Ising model on the hcp lattice, with J₁, J₁′, J₃, J₄, J₄′ and J₆

The infinite hcp lattice consists of the integer points (x, y, z) with x − y ≡ 0 mod 3 for even z and x − y ≡ 1 mod 3 for odd z, with metric R² = x² + xy + y² + 2z². Each site has a spin σ = ±1, and H = Σ J σᵢσⱼ, counting each pair once, with couplings labelled by symmetry class.

class | R² | example | pairs per site
1 | 3 | (0,0,0) to (1,1,0), Δz = 0 | 3
1′ | 3 | (0,0,0) to (1,0,1), Δz = ±1 | 3
3 | 8 | (0,0,0) to (0,0,2) | 1
4 | 9 | (0,0,0) to (2,1,1), Δz = ±1 | 6
4′ | 9 | (0,0,0) to (3,0,0), Δz = 0 | 3
6 | 12 | (0,0,0) to (2,2,0) | 3

Bound the ground-state energy per site, E₀, for (J₁, J₁′, J₃, J₄, J₄′, J₆) = (−6, 4, 6, −2, 4, 1), (4, −1, −1, 1, 2, 2), (5, 5, 1, −1, 2, 1) and (−4, −1, 1, 1, 1, 1).

With spatial averages C = ⟨σᵢσⱼ⟩, the energy per site is E = 3J₁C₁ + 3J₁′C₁′ + J₃C₃ + 6J₄C₄ + 3J₄′C₄′ + 3J₆C₆. An inequality that holds in every state of a small cluster can be averaged over all the cluster's symmetry images. That makes it a linear constraint on these moments in any configuration, periodic or not. Below, a, b, c, … are the values on a cluster's sites, in order, and brackets give the classes of their pairs. Each step adds a constraint that the last optimum violates, and minimizes E again. The steps were picked from a wider search, with the final certificate known.

For (−6, 4, 6, −2, 4, 1), E = −18C₁ + 12C₁′ + 6C₃ − 12C₄ + 12C₄′ + 3C₆. Term by term, E ≥ −63 at the moments (C₁, C₁′, C₃, C₄, C₄′, C₆) = (1, −1, −1, 1, −1, −1).
On the triangle a (0,0,0), b (1,1,0), c (0,−1,1) [ab in class 1; ac in 1′; bc in 4], ⟨(a−b+c)²⟩ = 3 − 2C₁ + 2C₁′ − 2C₄ ≥ 1, as the sum is odd, so L₁ = 1 − C₁ + C₁′ − C₄ ≥ 0. It was −2 at the last optimum; now linear programming gives E ≥ −39 at (1, −1, −1, −1, −1, −1).
On the equilateral triangle a (0,0,0), b (3,0,0), c (0,3,0) [all pairs in class 4′], (a+b+c)² ≥ 1 gives L₂ = 1 + 3C₄′ ≥ 0. It was −2; now E ≥ −31 at (1, −1, −1, −1, −1/3, −1).
On (0,0,0), (1,1,0), (2,2,0) [ab, bc in 1; ac in 6], (a−b+c)² ≥ 1 gives L₃ = 1 − 2C₁ + C₆ ≥ 0. It was −2; now E ≥ −25 at (1, −1, −1, −1, −1/3, 1).
On (0,0,0), (3,0,0), (1,1,0) [ac, bc in 1; ab in 4′], (a+b−c)² ≥ 1 gives L₄ = 1 − 2C₁ + C₄′ ≥ 0. It was −4/3, but (1/3, −1, −1, −1/3, −1/3, −1/3) still reaches −25.
On (0,0,0), (1,0,1), (0,0,2) [ab, bc in 1′; ac in 3], (a+b+c)² ≥ 1 gives L₅ = 1 + 2C₁′ + C₃ ≥ 0. It was −2, but (1/3, 0, −1, 2/3, −1/3, −1/3) still reaches −25.
On (0,0,0), (2,1,1), (0,0,2) [ac in 3; ab, bc in 4], (a−b+c)² ≥ 1 gives L₆ = 1 + C₃ − 2C₄ ≥ 0. It was −4/3; now E ≥ −21 at (1/3, −1/3, −1/3, 1/3, −1/3, −1/3).
On a (1,0,−1), b (1,1,0), c (2,2,0), d (0,3,0), e (1,0,1) [bc, bd, cd in 1; ab, be in 1′; ae in 3; ac, ad, ce, de in 4], ⟨(a+b−c−d+e)²⟩ = 5 − 2C₁ + 4C₁′ + 2C₃ − 8C₄ ≥ 1, so L₇ = 2 − C₁ + 2C₁′ + C₃ − 4C₄ ≥ 0. It was −2/3; now E ≥ −19 at (1/3, −1/2, 0, 1/6, −1/3, −1/3).
The certificate is E + 19 = (5/2)L₂ + 3L₃ + (9/2)L₄ + 3L₅ + 3L₇, in which no term is negative. From above, a search of periodic cells suggests σ = −1 only where 2x − 2y − z ≡ 0, 1, 2, 7 mod 8 (8-site cell). Per cell 8 of 24, 18 of 24, 4 of 8, 20 of 48, 16 of 24 and 16 of 24 pairs are antiparallel, which matches the optimum, so E₀ = −19.
Relative to the ordering energy (a uniformly random configuration’s energy minus this one’s), 19, the gap went 232%, 105%, 63%, 32%, 32%, 32%, 11%, 0, and dropping one constraint reopens it to 26% (L₂), 11% (L₃), 32% (L₄), 32% (L₅) or 11% (L₇). For general couplings the multipliers are 3J₁′ − 2J₃ on L₁, (4J₁ + 3J₁′ − 2J₃ − 2J₄ + 8J₄′ + 8J₆)/8 on L₂, 3J₆ on L₃, (6J₃ + 6J₄ − 12J₁ − 9J₁′ − 24J₆)/8 on L₄, (3J₁′ + 2J₃ + 6J₄)/4 on L₅ and (2J₃ − 3J₁′ − 6J₄)/4 on L₇. Varying J₆ alone, the proof holds for 0 ≤ J₆ ≤ 5/2.

For (4, −1, −1, 1, 2, 2), E = 12C₁ − 3C₁′ − C₃ + 6C₄ + 6C₄′ + 6C₆. With L₁ to L₇, E ≥ −30 at (−1, 1, 1, −1, −1/3, −1).
On (0,0,0), (1,1,0), (−1,2,0) [all pairs in class 1], (a+b+c)² ≥ 1 gives L₈ = 1 + 3C₁ ≥ 0. It was −2; now E ≥ −22 at (−1/3, 1, 1, −1, −1/3, −1).
On (−2,1,0), (0,3,0), (1,0,1) [ac, bc in 4; ab in 6], (a+b+c)² ≥ 1 gives L₉ = 1 + 2C₄ + C₆ ≥ 0. It was −2; now E ≥ −16 at (−1/3, 1, 1, 0, −1/3, −1).
On (4,−2,0), (0,0,0), (2,2,0) [all pairs in class 6], (a+b+c)² ≥ 1 gives L₁₀ = 1 + 3C₆ ≥ 0. It was −2; now E ≥ −14 at (−1/3, 1, 1, −1/3, −1/3, −1/3).
On (0,0,0), (1,1,0), (1,0,1) [ab in 1; ac, bc in 1′], (a+b−c)² ≥ 1 gives L₁₁ = 1 + C₁ − 2C₁′ ≥ 0. It was −4/3; now E ≥ −12 at (−1/3, 1/3, 1, −1/3, −1/3, −1/3).
On a (2,−1,0), b (0,0,0), c (3,0,0), d (2,2,0), e (0,3,0) [ab, ac, cd, de in 1; ad, bc, be, ce in 4′; ae, bd in 6], ⟨(a+b+c+d+e)²⟩ = 5 + 8C₁ + 8C₄′ + 4C₆ ≥ 1, so L₁₂ = 1 + 2C₁ + 2C₄′ + C₆ ≥ 0. It was −2/3; now E ≥ −10 at (−1/3, 1/3, 1, −2/3, −1/3, 1/3).
On (0,0,0), (−1,2,0), (2,1,1) [ab in 1; ac, bc in 4], (a+b+c)² ≥ 1 gives L₁₃ = 1 + C₁ + 2C₄ ≥ 0. It was −2/3, but (−1/3, 1/3, 1, −1/3, 0, −1/3) still reaches −10.
On a (1,−2,0), b (0,0,0), c (3,0,0), d (1,1,0), e (−1,2,0) [ab, bd, be, cd, de in 1; ad, bc in 4′; ac, ae, ce in 6], ⟨(a+b+c+d+e)²⟩ = 5 + 10C₁ + 4C₄′ + 6C₆ ≥ 1, so L₁₄ = 2 + 5C₁ + 2C₄′ + 3C₆ ≥ 0. It was −2/3; now E ≥ −47/5 at (−1/5, 2/5, 1, −2/5, −1/5, −1/5).
On the centred hexagon a (2,−1,0), b (0,0,0), c (3,0,0), d (1,1,0), e (−1,2,0), f (2,2,0), g (0,3,0) [ab, ac, ad, bd, be, cd, cf, de, df, dg, eg, fg in 1; ae, af, bc, bg, cg, ef in 4′; ag, bf, ce in 6], ⟨(a+b+c+d+e+f+g)²⟩ = 7 + 24C₁ + 12C₄′ + 6C₆ ≥ 1, so L₁₅ = 1 + 4C₁ + 2C₄′ + C₆ ≥ 0. It was −2/5; now E ≥ −17/2 at (0, 1/2, 1, −1/3, −1/3, −1/3).
The certificate is E + 17/2 = (1/4)L₂ + 3L₉ + (1/8)L₁₀ + (3/2)L₁₁ + (21/8)L₁₅ + (1 − C₃). Take σ = −1 only where 4x − y ≡ 0, 1, 3, 4, 6, 7, 9, 10 mod 24 (16-site cell). Per cell 24 of 48, 12 of 48, 0 of 16, 64 of 96, 32 of 48 and 32 of 48 pairs are antiparallel, which matches the optimum, so E₀ = −17/2.
Relative to the ordering energy, 17/2, the gap went 253%, 159%, 88%, 65%, 41%, 18%, 18%, 11%, 0, and dropping one constraint reopens it to 12% (L₉), 18% (L₁₁) or 11% (L₁₅). Dropping just L₂ or L₁₀ costs nothing. As C₁ = −(1/6)L₂ − (1/12)L₁₀ + (1/4)L₁₅, any configuration within ε of E₀ has −(2/3)ε ≤ C₁ ≤ (2/21)ε.

For (5, 5, 1, −1, 2, 1), E = 15C₁ + 15C₁′ + C₃ − 6C₄ + 6C₄′ + 3C₆. With L₁ to L₁₅, E ≥ −20 at (−1/3, −1, 1, 1/3, −1/3, 1).
On the sites of L₁₁, (a+b+c)² ≥ 1 gives L₁₆ = 1 + C₁ + 2C₁′ ≥ 0. It was −4/3; now E ≥ −25/2 at (0, −1/2, 1, 1/2, −1/3, −1/3).
On the sites of L₉, (a+b−c)² ≥ 1 gives L₁₇ = 1 − 2C₄ + C₆ ≥ 0. It was −1/3; now E ≥ −37/3 at (−1/9, −4/9, 1, 5/9, −1/3, 1/9).
On a (2,−1,0), b (0,0,0), c (3,0,0), d (1,0,1), e (0,2,1) [ab, ac, de in 1; ad, bd in 1′; be, cd in a further class 2, with R² = 6; ae, ce in 4; bc in 4′], ⟨(a+b+c+d−e)²⟩ = 5 + 2C₁ + 4C₁′ − 4C₄ + 2C₄′ ≥ 1, so L₁₈ = 2 + C₁ + 2C₁′ − 2C₄ + C₄′ ≥ 0. It was −4/9; now E ≥ −73/6 at (0, −1/2, 1/3, 1/3, −1/3, −1/3).
On the triangular bipyramid a (1,0,−1), b (2,−1,0), c (0,0,0), d (1,1,0), e (1,0,1) [bc, bd, cd in 1; ab, ac, ad, be, ce, de in 1′; ae in 3], ⟨(a+b+c+d+e)²⟩ = 5 + 6C₁ + 12C₁′ + 2C₃ ≥ 1, so L₁₉ = 2 + 3C₁ + 6C₁′ + C₃ ≥ 0. It was −2/3; now E ≥ −23/2 at (0, −1/2, 1, 1/3, −1/3, −1/3).
The certificate is E + 23/2 = (1/8)L₂ + (15/8)L₁₅ + (9/8)L₁₇ + (15/8)L₁₈ + (15/8)L₁₉ + (7/8)(1 − C₃). Take σ = −1 only where 4x − y ≡ 0, 3, 6, 9, 13, 16, 19, 22 mod 24 (16-site cell). Per cell 24 of 48, 36 of 48, 0 of 16, 32 of 96, 32 of 48 and 32 of 48 pairs are antiparallel, which matches the optimum, so E₀ = −23/2.
Relative to the ordering energy, 23/2, the gap went 74%, 8.7%, 7.2%, 5.8%, 0, and dropping one constraint reopens it to 8.7% (L₁₅), 4.3% (L₁₇), 7.2% (L₁₈) or 5.8% (L₁₉). Dropping just L₂ costs nothing. The simpler choice of σ = −1 only where 2x − 4y + 7z ≡ 0, 1, 3, 7, 8, 10, 13 mod 14 (14-site cell) has moments (−1/7, −3/7, 1, 3/7, −1/7, −1/7), so the certificate's nonzero term is L₂ = 4/7, and it lies (1/8)·(4/7) = 1/14 above the lower bound.

For (−4, −1, 1, 1, 1, 1), E = −12C₁ − 3C₁′ + C₃ + 6C₄ + 3C₄′ + 3C₆. With L₁ to L₁₉, E ≥ −16 at (1, 1, −1, −1, 1, 1).
On the sites of L₁, (b+c−a)² ≥ 1 gives L₂₀ = 1 − C₁ − C₁′ + C₄ ≥ 0. It was −2; now E ≥ −10 at (1/2, 0, −1, −1/2, 0, 0).
On the sites of L₆, (a+b+c)² ≥ 1 gives L₂₁ = 1 + C₃ + 2C₄ ≥ 0. It was −1; now E ≥ −28/3 at (1/3, 1/3, −1/3, −1/3, −1/3, −1/3).
On the sites of L₇, ⟨(a−b+c+d+e)²⟩ = 5 − 2C₁ − 4C₁′ + 2C₃ + 8C₄ ≥ 1, so L₂₂ = 2 − C₁ − 2C₁′ + C₃ + 4C₄ ≥ 0. It was −2/3; now E ≥ −26/3 at (1/3, 1/3, 1/3, −1/3, −1/3, −1/3).
On a (1,0,−1), b (2,−1,0), c (0,0,0), d (1,1,0), e (2,2,0), f (0,3,0), g (1,0,1), add these lines, whose means follow the arrows:
  3ef + bc − 3(bd + cd) − 5(de + df) → −12C₁
  ab + ac + bg + cg − 3(ad + dg) → −2C₁′
  ag → C₃
  2(ae + af + eg + fg) → 8C₄
  2(be + cf) → 4C₄′
  2(bf + ce) → 4C₆
Over 2⁷ states the least sum is −9, so L₂₃ = 9 − 12C₁ − 2C₁′ + C₃ + 8C₄ + 4C₄′ + 4C₆ ≥ 0. It was −2/3; now E ≥ −17/2 at (1/3, 1/2, 0, −1/6, −1/3, −1/3).
The certificate is E + 17/2 = (1/8)L₂ + 2L₃ + (13/8)L₄ + L₂₀ + (3/4)L₂₂ + (1/4)L₂₃. Take σ = −1 only where 2x − 2y − z ≡ 0, 1, 3, 6 mod 8 (8-site cell). Per cell 8 of 24, 6 of 24, 4 of 8, 28 of 48, 16 of 24 and 16 of 24 pairs are antiparallel, which matches the optimum, so E₀ = −17/2.
Relative to the ordering energy, 17/2, the gap went 88%, 18%, 9.8%, 2.0%, 0, and dropping one constraint reopens it to 20% (L₃), 20% (L₄), 4.2% (L₂₀), 5.9% (L₂₂) or 2.0% (L₂₃). Dropping just L₂ costs nothing. For general couplings the multipliers are (4J₁ − 9J₁′ + 2J₃ − 10J₄ + 8J₄′ + 8J₆)/8 on L₂, 2J₃ + 3J₆ − 3J₁′ − 6J₄ on L₃, (3J₁′ + 10J₃ − 12J₁ − 18J₄ − 24J₆)/8 on L₄, −3J₁′ − 2J₃ on L₂₀, (6J₃ − 3J₁′ − 6J₄)/4 on L₂₂ and (3J₁′ − 2J₃ + 6J₄)/4 on L₂₃. Varying J₆ alone, the proof holds for 7/8 ≤ J₆ ≤ 37/24. Below 7/8 the structure is beaten by σ = −1 only where z ≡ 0 mod 2 (2-site cell), with moments (1, −1, 1, −1, 1, 1).

The searches whose results were kept took 1 s.